Klein–Gordon levels of a spinless particle in a half-screened charge, from both sides

In the continuum in two dimensions (ħ = c = 1, unit mass), (E − V)²ψ = (1 − ∇²)ψ with V = −0.1(1 + e^(−0.05r))/r. The less singular solution is taken at r = 0. Bound the lowest positive E for |m| = 1, |m| = 2 and |m| = 3. Errors are relative to the binding energy 1 − E.

Bounds are rounded outwards (lower ones down, upper ones up). Errors come from the printed numbers.

In each sector, and for any φ(r), completing a square gives 1 − ∇² ≥ M = 1 + φ′ + (2|m| + 1)φ/r − φ². A solution needs (E − V)² ≥ M somewhere, and V ≤ 0, so E ≥ inf L with L = V + √M. From above, a trial energy E < 1 is at or above the level once ⟨(E − V)²⟩ ≥ 1 + ⟨p²⟩ in some state, so any reduced radial function u gives E ≤ ⟨V⟩ + √(1 + ⟨p²⟩ − ⟨V²⟩ + ⟨V⟩²). From a simple start, and with coefficients from convex optimization, each step adds the term that does best and can be rounded and proved in interval arithmetic, with near ties going to the shorter formula. A few of the others, picked by rank, are compared with it, using unrounded and uncertified optima. The tables give L at a few radii, the lower bound's error, and the time to round and prove it. Errors are measured from the middle of a validated node count's interval.

Take |m| = 1. As V ≥ −0.2/r, N = ½ + √(1 − 0.04) ≈ 1.479796 gives E ≥ N/√(N² + 0.04) ≥ 0.99098 (66%).
1. With φ = 0.2/r + 0.112, M = 0.36/r² + 0.2912/r + 0.987456 and L ≥ 0.99368, tightest at r ≈ 6.7 and ∞.
2. Adding r/(50 + r) removes 99.7% of the error. That gain would be 99% as large with e^(−0.02r) and 48% with r/√(4 + r²). With φ = 0.02021/r + 0.13403 − 0.03882r/(50 + r), M = 0.0400115559/r² + 0.3966725074/r + 0.9820359591 − 0.1537108956/(50 + r) + 0.0104060892r/(50 + r) + 0.03882r/(50 + r)² − 0.0015069924r²/(50 + r)² and L ≥ 0.9945488, tightest at r ≈ 8.6 and 30.
3. Adding r e^(−0.1r) removes 84% of the error. That gain would be 95% as large with e^(−0.2r) and 72% with r/√(2500 + r²). With φ = 0.02022/r + 0.13373 − 0.0384r/(50 + r) + 0.000052r e^(−0.1r), φ′ + 3φ/r = 0.04044/r² + 0.40119/r − 0.0384(200 + 3r)/(50 + r)² + 0.0000052(40 − r)e^(−0.1r) and L ≥ 0.99455128, tightest at r ≈ 7.5 and 21.
A node count gives 0.994551736 < E < 0.994551737.
step | L(3) | L(7.9) | L(15) | L(24) | L(40) | error | time
1 | 0.99841 | 0.99375 | 0.99441 | 0.99469 | 0.99464 | 16% | 50 ms
2 | 0.9945895 | 0.9945490 | 0.9945511 | 0.9945498 | 0.9945527 | 0.054% | 0.2 s
3 | 0.99455148 | 0.99455129 | 0.99455140 | 0.99455138 | 0.99455854 | 0.0084% | 0.3 s
u = r^(3/2) e^(−0.13r) has ⟨p²⟩ = 0.0169, ⟨V⟩ = −205257/14895500 ≈ −0.0137798 and ⟨V²⟩ ≈ 0.0003299, so the root is about 1.0083452 and E ≤ 0.994566 (0.26%). u = r^1.44 e^(−0.122r) has ⟨p²⟩ ≈ 0.01616392, ⟨V⟩ ≈ −0.01342490 and ⟨V²⟩ ≈ 0.00032251, so the root is about 1.00797899 and E ≤ 0.9945541 (0.043%). The Schrödinger level, near 0.9946508 with its rest mass, is too high by about 1.8%.

Take |m| = 2. As V ≥ −0.2/r, N = ½ + √(4 − 0.04) ≈ 2.48997 gives E ≥ N/√(N² + 0.04) ≥ 0.99678 (210%).
1. With φ = 0.6/r + 0.046, M = 2.04/r² + 0.1748/r + 0.997884 and L ≥ 0.998902, tightest at r ≈ 29 and 160.
2. Adding r/(400 + r²) removes 95% of the error. That gain would be 91% as large with 1/(20 + r). With φ = 0.23/r + 0.0429 + 0.491r/(400 + r²), M = 0.8671/r² + 0.194766/r + 0.99815959 + 2.72014/(400 + r²) − 0.0421278r/(400 + r²) − 1.223081r²/(400 + r²)² and L ≥ 0.9989593, tightest at r ≈ 36 and 74.
3. Adding r e^(−0.5r) removes 52% of the error. That gain would be 65% as large with r/(25 + r²). With φ = 0.22/r + 0.04292 + 0.496r/(400 + r²) − 0.026r e^(−0.5r), φ′ + 5φ/r = 0.88/r² + 0.2146/r + 1.984(600 + r²)/(400 + r²)² + 0.013(r − 12)e^(−0.5r) and L ≥ 0.9989607, tightest at r ≈ 14, 33 and 77.
A node count gives 0.99896200 < E < 0.99896201.
step | L(10) | L(31) | L(51) | L(80) | L(100) | error | time
1 | 1.001660 | 0.998908 | 0.998933 | 0.998921 | 0.998911 | 5.8% | 40 ms
2 | 0.9990286 | 0.9989600 | 0.9989601 | 0.9989595 | 0.9989619 | 0.26% | 0.1 s
3 | 0.9989707 | 0.9989608 | 0.9989620 | 0.9989609 | 0.9989630 | 0.13% | 0.3 s
u = r^(5/2) e^(−0.056r) has ⟨p²⟩ = 49/15625 = 0.003136, ⟨V⟩ ≈ −0.00259380 and ⟨V²⟩ ≈ 0.00000963, so the root is about 1.00156532 and E ≤ 0.9989716 (0.92%). u = r^2.15 e^(−0.0484r) has ⟨p²⟩ ≈ 0.00318615, ⟨V⟩ ≈ −0.00262678 and ⟨V²⟩ ≈ 0.00001058, so the root is about 1.00158997 and E ≤ 0.9989632 (0.12%).

Take |m| = 3. As V ≥ −0.2/r, N = ½ + √(9 − 0.04) ≈ 3.49333 gives E ≥ N/√(N² + 0.04) ≥ 0.99836 (290%).
1. With φ = 0.4/r + 0.0269, M = 2.24/r² + 0.16678/r + 0.99927639 and L ≥ 0.9995753, tightest at r ≈ 120.
2. Adding r/√(40000 + r²) removes 86% of the error. That gain would be 94% as large with r e^(−0.02r). With φ = 0.55/r + 0.02277 + 0.0056r/√(40000 + r²), M = 2.9975/r² + 0.134343/r + 0.9994815271 + 0.03864/√(40000 + r²) − 0.000255024r/√(40000 + r²) − 0.00003136r²/(40000 + r²) − 0.0056r²/(40000 + r²)^(3/2) and L ≥ 0.99957902, tightest at r ≈ 51 and 120.
3. Adding r e^(−0.05r) removes 63% of the error. That gain would be 77% as large with 1/√r. With φ = 0.37/r + 0.02546 + 0.003057r/√(40000 + r²) + 0.0003r e^(−0.05r), φ′ + 7φ/r = 2.22/r² + 0.17822/r + 0.003057(320000 + 7r²)/(40000 + r²)^(3/2) + 0.000015(160 − r)e^(−0.05r) and L ≥ 0.99957939, tightest at r ≈ 100 and 220.
A node count gives 0.9995796071 < E < 0.9995796072.
step | L(50) | L(84) | L(130) | L(180) | L(300) | error | time
1 | 0.9995883 | 0.9995810 | 0.9995755 | 0.9995804 | 0.9995953 | 1.0% | 50 ms
2 | 0.99957907 | 0.99957959 | 0.99957906 | 0.99957939 | 0.99957924 | 0.14% | 0.1 s
3 | 0.99958045 | 0.99957956 | 0.99957947 | 0.99957945 | 0.99957961 | 0.052% | 0.2 s
u = r^(7/2) e^(−0.03r) has ⟨p²⟩ = 0.0009, ⟨V⟩ ≈ −0.000869456 and ⟨V²⟩ ≈ 0.000000905, so the root is about 1.000449824 and E ≤ 0.99958037 (0.18%). u = r^3.17 e^(−0.0276r) has ⟨p²⟩ ≈ 0.0009301610, ⟨V⟩ ≈ −0.0008852561 and ⟨V²⟩ ≈ 0.0000009611, so the root is about 1.0004648837 and E ≤ 0.999579628 (0.0050%).

Without the node counts, the best bounds above put the steps from one of these levels to the next between 0.0044066 and 0.0044120, and between 0.0006161 and 0.0006190.